Which occupied and virtual blocks of T1 and T2 matter: 10 electrons in 8 orbitals of serine with its O1–H8 bond stretched to 1.55 Å

Serine (C₃H₇NO₃, SMILES OCC(N)C(=O)O, with its heavy atoms numbered from the left), with its O1–H8 bond stretched from 0.96 to 1.55 Å. Bond lengths in Å: C2–H9 1.09; C2–H10 1.10. We keep 10 electrons in 8 localized RHF/6-31G orbitals, and freeze the other 46. Filled in the mean field: 1 = sp(O1), 2 = σ(C2–H9), 3 = σ(C2–H10), 4 = p(O1), 5 = σ(O1–H8). Empty: 6 = σ*(O1–H8), 7 = σ*(C2–H10), 8 = σ*(C2–H9).

H = Σ h_pq E_pq + ½ Σ (pq|rs)(E_pq E_rs − δ_qr E_ps), where E_pq = a_p†a_q + b_p†b_q, and a and b annihilate up and down electrons. Our bounds are for this finite model, defined by these rounded integrals, with h_pq = h_qp, (pq|rs) = (qp|rs) = (rs|pq) and all others zero. Repulsion integrals under 15 were replaced by their mean field. All energies are in millihartree.
h11 = −5217, h22 = −3797, h33 = −3768, h44 = −4826, h55 = −4235, h66 = −3574, h77 = −2946, h88 = −2925, h12 = −16, h13 = 13, h15 = −222, h16 = −23, h17 = −20, h18 = 21, h23 = −145, h24 = −13, h25 = 132, h26 = −49, h27 = −56, h28 = −386, h34 = 64, h35 = −15, h37 = −401, h38 = −56, h45 = −1, h47 = −161, h56 = −1001, h58 = −88, h67 = −19, h68 = −118, h78 = −12
(11|11) = 887, (11|22) = 273, (11|33) = 254, (11|44) = 730, (11|55) = 547, (11|66) = 493, (11|77) = 264, (11|88) = 272, (22|22) = 685, (22|33) = 408, (22|44) = 288, (22|55) = 244, (22|66) = 226, (22|77) = 417, (22|88) = 633, (33|33) = 688, (33|44) = 285, (33|55) = 251, (33|66) = 231, (33|77) = 634, (33|88) = 415, (44|44) = 767, (44|55) = 544, (44|66) = 483, (44|77) = 293, (44|88) = 288, (55|55) = 583, (55|66) = 552, (55|77) = 254, (55|88) = 247, (66|66) = 584, (66|77) = 233, (66|88) = 228, (77|77) = 632, (77|88) = 423, (88|88) = 634
(14|14) = 117, (15|15) = 58, (16|16) = 50, (23|23) = 18, (27|27) = 21, (28|28) = 158, (37|37) = 159, (38|38) = 21, (45|45) = 29, (46|46) = 19, (56|56) = 194, (78|78) = 21
(11|16) = −15, (11|17) = 20, (11|18) = −21, (11|25) = −17, (11|28) = 30, (11|37) = 38, (11|47) = 55, (11|56) = 213, (11|58) = 31, (11|68) = 32, (22|12) = −15, (22|16) = −19, (22|23) = 20, (22|26) = 46, (22|37) = 98, (22|38) = 28, (22|56) = 52, (22|58) = −25, (33|23) = 20, (33|26) = 17, (33|27) = 28, (33|28) = 97, (33|47) = −26, (33|56) = 37, (44|15) = 17, (44|25) = −19, (44|28) = 40, (44|37) = 42, (44|47) = 53, (44|56) = 198, (44|58) = 24, (44|68) = 28, (55|15) = 46, (55|16) = 37, (55|26) = −25, (55|28) = 35, (55|37) = 31, (55|47) = 33, (55|56) = 74, (55|58) = 27, (55|68) = 15, (66|15) = 30, (66|16) = 33, (66|26) = −30, (66|28) = 30, (66|37) = 26, (66|47) = 29, (66|58) = 28, (77|26) = 18, (77|27) = 21, (77|28) = 103, (77|47) = −26, (77|56) = 42, (88|16) = −16, (88|26) = 41, (88|37) = 103, (88|38) = 21, (88|56) = 52, (88|58) = −25
(14|17) = 15, (14|45) = 21, (15|16) = 52, (23|27) = 17, (23|38) = 17, (23|78) = 16, (25|56) = −18, (27|38) = 15, (27|78) = 18, (28|37) = 43, (28|68) = 18, (38|78) = 18, (45|46) = 22, (47|56) = 18, (56|68) = 21

We want the energy E of the lowest singlet to within 0.5, using only some blocks of the three-index conditions. A block takes each factor from one class of the mean field's orbitals: occupied (o), {1,2,3,4,5}; virtual (v), {6,7,8}. The variational 2-RDM (two-electron reduced density matrix) lower bound, or bootstrap, is a semidefinite program. Its unknowns are the one- and two-body moments (expectation values), and it minimizes ⟨H⟩ under conditions that the true state meets. The moments that it finds, the minimizer, need not be those of any state. They can be taken real, and averaged over spin rotations. We start with the sum rules ⟨N⟩ = 10, ⟨E_pq N⟩ = 10⟨E_pq⟩ and ⟨S²⟩ = 0, and with ⟨O†O⟩ ≥ 0 for every O that removes two electrons (the P condition), adds two (Q) or moves one (G). At each step we try further conditions, shortlist them, and from that list keep the cheapest that meets the target, or else the cheapest that gains at least half as much as the best. A new block can be a matrix of its own, or share one with other blocks, which adds the entries between them. If it joins the last matrix that we kept, we count only the rise in cost.

For orbital 1, say, α1 = a1†a1, β1 = b1†b1, α1′ = 1 − α1, n1 = E11, and m1 = 2 − n1. A configuration lists the number of electrons in each orbital. The upper bound comes from a truncated configuration-interaction (CI) trial state, here multireference CISD (up to two electrons moved from 22222000, 22220200 or 22022020), at −25310.33. Its main configurations, with their weights rounded down, are 22222000 90.7%, 22220200 6.4%, 22022020 0.78%, 20222002 0.75%, 12221200 0.36%, 22221100 0.28%. We build several such states with the help of full CI, which is affordable here, and pick one with a small error. Full CI also guides the search, by showing how much is left to gain. Numbers are computed in floating point unless they are called proved. Proved bounds are rounded outwards. Unproved energies and gains can be off by 1 in their last digit, as we round them so that they add up. Working uses the printed numbers, an expectation value given without working uses the unrounded moments, and a 0 may be a small number rounded.

Step 1. P, Q and G give −25312.65, which leaves a gap of 2.32. We show a few of the moments, rounded, in units of 10⁻⁴. We mostly pick ones that differ a lot from the trial state's, or that a test below depends on.
moment | meaning | trial state | minimizer
m2m5 | holes in σ(C2–H9) times holes in σ(O1–H8) | 28 | 253
m2n6 | holes in σ(C2–H9) times electrons in σ*(O1–H8) | 34 | 278
m2n8 | holes in σ(C2–H9) times electrons in σ*(C2–H9) | 339 | 383
m3n7 | holes in σ(C2–H10) times electrons in σ*(C2–H10) | 357 | 385
n6n7 | electrons in σ*(O1–H8) times electrons in σ*(C2–H10) | 31 | 162
E73² | a pair from σ(C2–H10) to σ*(C2–H10) | −1836 | −1903
E82² | a pair from σ(C2–H9) to σ*(C2–H9) | −1780 | −1893
Against the trial state, the minimizer changes the terms of H that move no electrons by +4.55. Among the others, it saves most on moving a pair from σ(C2–H9) to σ*(C2–H9) (−1.79), then a pair from σ(C2–H10) to σ*(C2–H10) (−1.06), then two electrons from p(O1) and σ(O1–H8) to σ*(O1–H8) and σ*(C2–H10) (−0.84).
With K = n6 + n7 + n8 electrons excited, ⟨K(K − 1)⟩/⟨K⟩ would be 1 for double excitations alone. It is 1.03 in the trial state and 1.42 in the minimizer, whose excitations come in larger bunches.

To find the numbered tests, we scan thousands of simple three-index inequalities at the minimizer, and pick a few that it breaks, favouring short ones with a large estimated gain.

Erdahl's T1 condition is ⟨O†O + OO†⟩ ≥ 0 for any sum O of products of three annihilators. The three-body terms cancel.
(1) This tests the amplitude for moving an electron from σ(C2–H9) to σ*(O1–H8) with the T1 operators u = a2b2a8, v = a2b6a8 and w = a3b3a8, writing (u,v) for ⟨u†v + vu†⟩.
(u,u) = ⟨α2β2α8 + α2′β2′α8′⟩ = ⟨α8 + α2′β2′ − α2′α8 − β2′α8⟩ = 100 + 94 − 97 − 94 = 3
(v,v) = ⟨α2β6α8 + α2′β6′α8′⟩ = ⟨α2′ − α2′β6 − α2′α8 + β6α8⟩ = 103 − 69 − 97 + 62 = −1, which is already impossible
(w,w) = ⟨α3β3α8 + α3′β3′α8′⟩ = ⟨α8 + α3′β3′ − α3′α8 − β3′α8⟩ = 100 + 94 − 11 − 14 = 169
(u,v) = ⟨−b6†b2α2′ + b6†b2α8⟩ = −3 + (−5) = −8
(u,w) = ⟨a3†b3†b2a2⟩ = 25
(v,w) = ⟨a2†b6†b3a3⟩ = 1
For O = 4u + 4v − w, (O,O) = 16(3) + 16(−1) + 169 + 32(−8) − 8(25) − 8(1) = −263, which is impossible. The trial state gives 125.

T2 is like T1, but for products of a creator followed by two annihilators.
(2) This tests the amplitude for moving an electron from σ*(O1–H8) to σ*(C2–H9) with the T2 operators u = a6†a3a7, v = a8†a3a7 and w = b8†b3a7.
(u,u) = ⟨α3α6′α7 + α3′α6α7′⟩ = ⟨α7 + α3′α6 − α3′α7 − α6α7⟩ = 101 + 34 − 98 − 40 = −3, which is already impossible
(v,v) = ⟨α3α7α8′ + α3′α7′α8⟩ = ⟨α7 − α3′α7 + α3′α8 − α7α8⟩ = 101 − 98 + 11 − 13 = 1
(w,w) = ⟨β3α7β8′ + β3′α7′β8⟩ = ⟨α7 − β3′α7 + β3′β8 − α7β8⟩ = 101 − 95 + 11 − 15 = 2
(u,v) = ⟨a8†a6α3′ − a8†a6α7⟩ = 0 − 5 = −5
(u,w) = ⟨a3†b8†b3a6⟩ = −5
(v,w) = ⟨a3†b8†b3a8⟩ = −4
For O = u + v + w, (O,O) = −3 + 1 + 2 + 2(−5) + 2(−5) + 2(−4) = −28, which is impossible. The trial state gives 13.9.

A condition's cost is its number of Lagrange multipliers: one for an equation or inequality, and r(r + 1)/2 for each spin block with r rows, which makes 6304 for P, Q and G. Its least eigenvalue is that of its matrix at the current minimizer, in the moments' units, with a row for each distinct product of operators. Its gain is the rise in the bound when we add it and solve again.
condition | cost | least eigenvalue | gain
T1 on ooo | 875 | 9154 | 0.00
T1 on oov | 3315 | −13 | 0.44
T1 on ovv | 1155 | −11 | 0.30
T1 on vvv | 37 | 9147 | 0.00
T2 on o†oo | 9150 | −5.1 | 0.00
T2 on o†ov | 14175 | −13 | 0.33
T2 on o†vv | 1155 | 9135 | 0.00
T2 on v†oo | 3315 | 9140 | 0.00
T2 on v†ov | 5130 | −16 | 0.51
T2 on v†vv | 423 | −1.3 | 0.00
We keep T1 on ovv, and the gap falls to 2.02.

Step 2. The unit is now 10⁻⁵.
moment | meaning | trial state | minimizer
m2n6 | holes in σ(C2–H9) times electrons in σ*(O1–H8) | 344 | 2728
m2n7 | holes in σ(C2–H9) times electrons in σ*(C2–H10) | 214 | 676
n6n8 | electrons in σ*(O1–H8) times electrons in σ*(C2–H9) | 227 | 2642
n7n8 | electrons in σ*(C2–H10) times electrons in σ*(C2–H9) | 164 | 966
E82² | a pair from σ(C2–H9) to σ*(C2–H9) | −17798 | −18625
⟨K(K − 1)⟩/⟨K⟩ is 1.45, against 1.03 in the trial state.

(3) This tests the amplitude for moving a pair from σ*(C2–H10) to σ*(C2–H9) with the T2 operators u = b8†a3a7, v = b8†a2a8 and w = b7†a3a8.
(u,u) = ⟨α3α7β8′ + α3′α7′β8⟩ = ⟨α7 − α3′α7 + α3′β8 − α7β8⟩ = 998 − 963 + 197 − 263 = −31, which is already impossible
(v,v) = ⟨α2α8β8′ + α2′α8′β8⟩ = ⟨α8 − α2′α8 + α2′β8 − α8β8⟩ = 995 − 955 + 918 − 937 = 21
(w,w) = ⟨α3β7′α8 + α3′β7α8′⟩ = ⟨α8 + α3′β7 − α3′α8 − β7α8⟩ = 995 + 926 − 146 − 263 = 1512
(u,v) = ⟨a2†a8†a7a3⟩ = −19
(u,w) = ⟨−a8†b8†b7a7⟩ = −200
(v,w) = ⟨−a3†b8†b7a2⟩ = 281
For O = 5u − 3v + w, (O,O) = 25(−31) + 9(21) + 1512 − 30(−19) + 10(−200) − 6(281) = −2190, which is impossible. The trial state gives 856.

(4) This tests the spins and occupations of σ(C2–H9), σ(C2–H10) and σ*(C2–H10) with the T1 operators u = a2a3b7 and v = b2a3a7.
(u,u) = ⟨α2α3β7 + α2′α3′β7′⟩ = ⟨β7 + α2′α3′ − α2′β7 − α3′β7⟩ = 998 + 63 − 194 − 926 = −59, which is already impossible
(v,v) = ⟨β2α3α7 + β2′α3′α7′⟩ = ⟨α7 + β2′α3′ − β2′α7 − α3′α7⟩ = 998 + 118 − 194 − 963 = −41, which is already impossible
(u,v) = ⟨−a2†b7†b2a7⟩ = 50
For O = u − v, (O,O) = −59 + (−41) − 2(50) = −200, which is impossible. The trial state gives 57.

From here on we list a block on its own only if its least eigenvalue is negative, and among the six lowest for single blocks. We try only a few shared matrices: up to five that add a block to the last matrix that we kept and, from step 3, up to two that pair new blocks of the other type, T1 or T2. Where there are more to choose from, we compare their least eigenvalues, and favour low ones. We solve with 12 conditions, and list 8.
condition | cost | least eigenvalue | gain
T1 on oov | 3315 | −130 | 0.48
T2 on o†oo | 9150 | −13 | 0.00
T2 on o†ov | 14175 | −93 | 0.24
T2 on v†ov | 5130 | −165 | 0.43
T2 on v†vv | 423 | −10 | 0.00
T1 on ovv and ooo in one matrix | 2825 | −288 | 0.26
T1 on ovv and oov in one matrix | 7140 | −208 | 0.89
T1 on ovv and vvv in one matrix | 412 | −6.5 | 0.01
We keep T1 on oov, and the gap falls to 1.54.

Step 3. The unit is now 10⁻⁴.
moment | meaning | trial state | minimizer
m2m5 | holes in σ(C2–H9) times holes in σ(O1–H8) | 28 | 240
m2n6 | holes in σ(C2–H9) times electrons in σ*(O1–H8) | 34 | 270
n6n8 | electrons in σ*(O1–H8) times electrons in σ*(C2–H9) | 23 | 261
E82² | a pair from σ(C2–H9) to σ*(C2–H9) | −1780 | −1845
E62n6 | an electron from σ(C2–H9) to σ*(O1–H8), times electrons in σ*(O1–H8) | 13 | 34
⟨K(K − 1)⟩/⟨K⟩ is 1.39, against 1.03 in the trial state.

(5) This tests the amplitude for moving an electron from σ(C2–H9) to σ*(O1–H8) with the T2 operators u = b2†a5a6, v = b6†a5a6 and w = b6†a6a8.
(u,u) = ⟨β2′α5α6 + β2α5′α6′⟩ = ⟨α5′ − β2′α5′ + β2′α6 − α5′α6⟩ = 705 − 61 + 67 − 704 = 7
(v,v) = ⟨α5α6β6′ + α5′α6′β6⟩ = ⟨α6 − α5′α6 + α5′β6 − α6β6⟩ = 754 − 704 + 684 − 719 = 15
(w,w) = ⟨α6β6′α8 + α6′β6α8′⟩ = ⟨β6 − α6β6 + α6α8 − β6α8⟩ = 754 − 719 + 64 − 66 = 33
(u,v) = ⟨b6†b2α5′ − b6†b2α6⟩ = 2 − 17 = −15
(u,w) = ⟨a8†b2†b6a5⟩ = 0
(v,w) = ⟨−a8†a5α6 + a8†a5β6⟩ = −1 + (−16) = −17
For O = 2u + 2v + w, (O,O) = 4(7) + 4(15) + 33 + 8(−15) + 4(0) + 4(−17) = −67, which is impossible. The trial state gives 51.

(6) This tests the amplitude for moving an electron from σ(C2–H9) to σ*(O1–H8) with the T1 operators u = a2b2a8, v = a2b6a8 and w = a2b5a6.
(u,u) = ⟨α2β2α8 + α2′β2′α8′⟩ = ⟨α8 + α2′β2′ − α2′α8 − β2′α8⟩ = 99 + 89 − 94 − 90 = 4
(v,v) = ⟨α2β6α8 + α2′β6′α8′⟩ = ⟨α2′ − α2′β6 − α2′α8 + β6α8⟩ = 101 − 67 − 94 + 66 = 6
(w,w) = ⟨α2β5α6 + α2′β5′α6′⟩ = ⟨α6 + α2′β5′ − α2′α6 − β5′α6⟩ = 754 + 61 − 68 − 684 = 63
(u,v) = ⟨−b6†b2α2′ + b6†b2α8⟩ = −2 + (−5) = −7
(u,w) = ⟨a8†b2†b5a6⟩ = 0
(v,w) = ⟨a8†b6†b5a6⟩ = −17
For O = 3u + 3v + w, (O,O) = 9(4) + 9(6) + 63 + 18(−7) + 6(0) + 6(−17) = −75, which is impossible. The trial state gives 101.

We solve with 12 conditions, and list 6.
condition | cost | least eigenvalue | gain
T2 on o†ov | 14175 | −2.7 | 0.05
T2 on v†ov | 5130 | −2.9 | 0.05
T1 on oov and ooo in one matrix | 4175 | −1.9 | 0.05
T1 on oov and vvv in one matrix | 667 | −21 | 0.10
T2 on o†ov and v†oo in one matrix | 30990 | −31 | 0.31
T2 on v†oo and v†vv in one matrix | 6033 | −27 | 0.02
The last addition has cut the gain of T2 on v†ov from 0.43 to 0.05. We keep T2 on o†ov and v†oo in one matrix, and the gap falls to 1.23.

Step 4. The unit is now 10⁻⁵.
moment | meaning | trial state | minimizer
m2m5 | holes in σ(C2–H9) times holes in σ(O1–H8) | 279 | 1004
m2n6 | holes in σ(C2–H9) times electrons in σ*(O1–H8) | 344 | 1186
m5n6 | holes in σ(O1–H8) times electrons in σ*(O1–H8) | 27427 | 27821
n6n8 | electrons in σ*(O1–H8) times electrons in σ*(C2–H9) | 227 | 1051
E82² | a pair from σ(C2–H9) to σ*(C2–H9) | −17798 | −18264
Against the trial state, the minimizer changes the terms of H that move no electrons by +3.81. Among the others, it saves most on moving a pair from σ(C2–H9) to σ*(C2–H9) (−0.74), then two electrons from p(O1) and σ(O1–H8) to σ*(O1–H8) and σ*(C2–H10) (−0.55), then an electron from σ(O1–H8) to σ*(O1–H8) (−0.53).

(7) This tests the amplitude for moving an electron from σ(C2–H9) to σ*(O1–H8) with the T2 operators u = b2†a5a6, v = b6†a5a6 and w = b6†a6a8.
(u,u) = ⟨β2′α5α6 + β2α5′α6′⟩ = ⟨α5′ − β2′α5′ + β2′α6 − α5′α6⟩ = 7065 − 265 + 289 − 7051 = 38
(v,v) = ⟨α5α6β6′ + α5′α6′β6⟩ = ⟨α6 − α5′α6 + α5′β6 − α6β6⟩ = 7547 − 7051 + 6860 − 7203 = 153
(w,w) = ⟨α6β6′α8 + α6′β6α8′⟩ = ⟨β6 − α6β6 + α6α8 − β6α8⟩ = 7547 − 7203 + 254 − 271 = 327
(u,v) = ⟨b6†b2α5′ − b6†b2α6⟩ = 35 − 133 = −98
(u,w) = ⟨a8†b2†b6a5⟩ = −1
(v,w) = ⟨−a8†a5α6 + a8†a5β6⟩ = −25 + (−88) = −113
For O = 5u + 3v + w, (O,O) = 25(38) + 9(153) + 327 + 30(−98) + 10(−1) + 6(−113) = −974, which is impossible. The trial state gives 865.

We solve with 10 conditions, and list 5.
condition | cost | least eigenvalue | gain
T2 on v†ov | 5130 | −24 | 0.04
T2 on o†ov, v†oo and o†oo in one matrix | 42525 | −90 | 0.16
T2 on o†ov, v†oo and o†vv in one matrix | 12855 | −37 | 0.11
T2 on o†ov, v†oo and v†ov in one matrix | 30105 | −118 | 0.45
T2 on o†ov, v†oo and v†vv in one matrix | 7443 | −66 | 0.33
We keep T2 on o†ov, v†oo and v†vv in one matrix, and the gap falls to 0.90.

Step 5.
moment | meaning | trial state | minimizer
m2m5 | holes in σ(C2–H9) times holes in σ(O1–H8) | 279 | 864
m2n6 | holes in σ(C2–H9) times electrons in σ*(O1–H8) | 344 | 1038
n6n8 | electrons in σ*(O1–H8) times electrons in σ*(C2–H9) | 227 | 909
E82² | a pair from σ(C2–H9) to σ*(C2–H9) | −17798 | −18214
E62n6 | an electron from σ(C2–H9) to σ*(O1–H8), times electrons in σ*(O1–H8) | 134 | 248

(8) This tests the amplitude for moving an electron from σ(C2–H9) to σ*(O1–H8) with the T2 operators u = b2†a5a6, v = b6†a5a6 and w = b5†a1a6.
(u,u) = ⟨β2′α5α6 + β2α5′α6′⟩ = ⟨α5′ − β2′α5′ + β2′α6 − α5′α6⟩ = 7056 − 230 + 254 − 7044 = 36
(v,v) = ⟨α5α6β6′ + α5′α6′β6⟩ = ⟨α6 − α5′α6 + α5′β6 − α6β6⟩ = 7506 − 7044 + 6863 − 7200 = 125
(w,w) = ⟨α1β5′α6 + α1′β5α6′⟩ = ⟨α1′ − α1′β5′ − α1′α6 + β5′α6⟩ = 373 − 201 − 372 + 6863 = 6663
(u,v) = ⟨b6†b2α5′ − b6†b2α6⟩ = 47 − 124 = −77
(u,w) = ⟨−a5†b5†b2a1⟩ = 135
(v,w) = ⟨−a1†b6†b5a5⟩ = −755
For O = 10u + 10v + w, (O,O) = 100(36) + 100(125) + 6663 + 200(−77) + 20(135) + 20(−755) = −5037, which is impossible. The trial state gives 1495.

We solve with 9 conditions, and list 4.
condition | cost | least eigenvalue | gain
T2 on o†ov, v†oo, v†vv and o†oo in one matrix | 46350 | −54 | 0.16
T2 on o†ov, v†oo, v†vv and o†vv in one matrix | 14205 | −39 | 0.08
T2 on o†ov, v†oo, v†vv and v†ov in one matrix | 32940 | −118 | 0.44
T1 on ooo and vvv in one matrix | 1242 | 90925 | 0.00
We keep T2 on o†ov, v†oo, v†vv and v†ov in one matrix, and the gap falls to 0.46.

T2′ extends T2 by letting each of its two squares add its own single annihilators, on any of the same orbitals, to O.
These five additions cost 75843, and meet the target. Leaving out each matrix in turn would lose 0.00, 0.00 and 1.08. So T1 on oov, the costliest that the target can spare, could now be dropped, which would save 3315 and leave a gap of 0.46. For comparison, P, Q and G would leave 0.73 with all of T1 at a cost of 15792, or 0.29 with all of T2′ at a cost of 164856.

For the conditions that we kept, the Lagrange multipliers write H as a constant plus terms with nonnegative expectation values (a sum-of-squares certificate, too long to print). Rounding them and the trial state, checking in exact arithmetic and rounding the result outwards proves −25310.80 ≤ E ≤ −25310.33.
Evaluating the certificate in the trial state shows where the remaining gap is, rounded so as to add up: 0.04 in P, 0.07 in Q, 0.12 in G and 0.23 in T2 on o†ov, v†oo, v†vv and v†ov in one matrix. The other conditions have under 0.01 each. Full CI gives −25310.60, so 0.27 of the gap is the trial state's own error.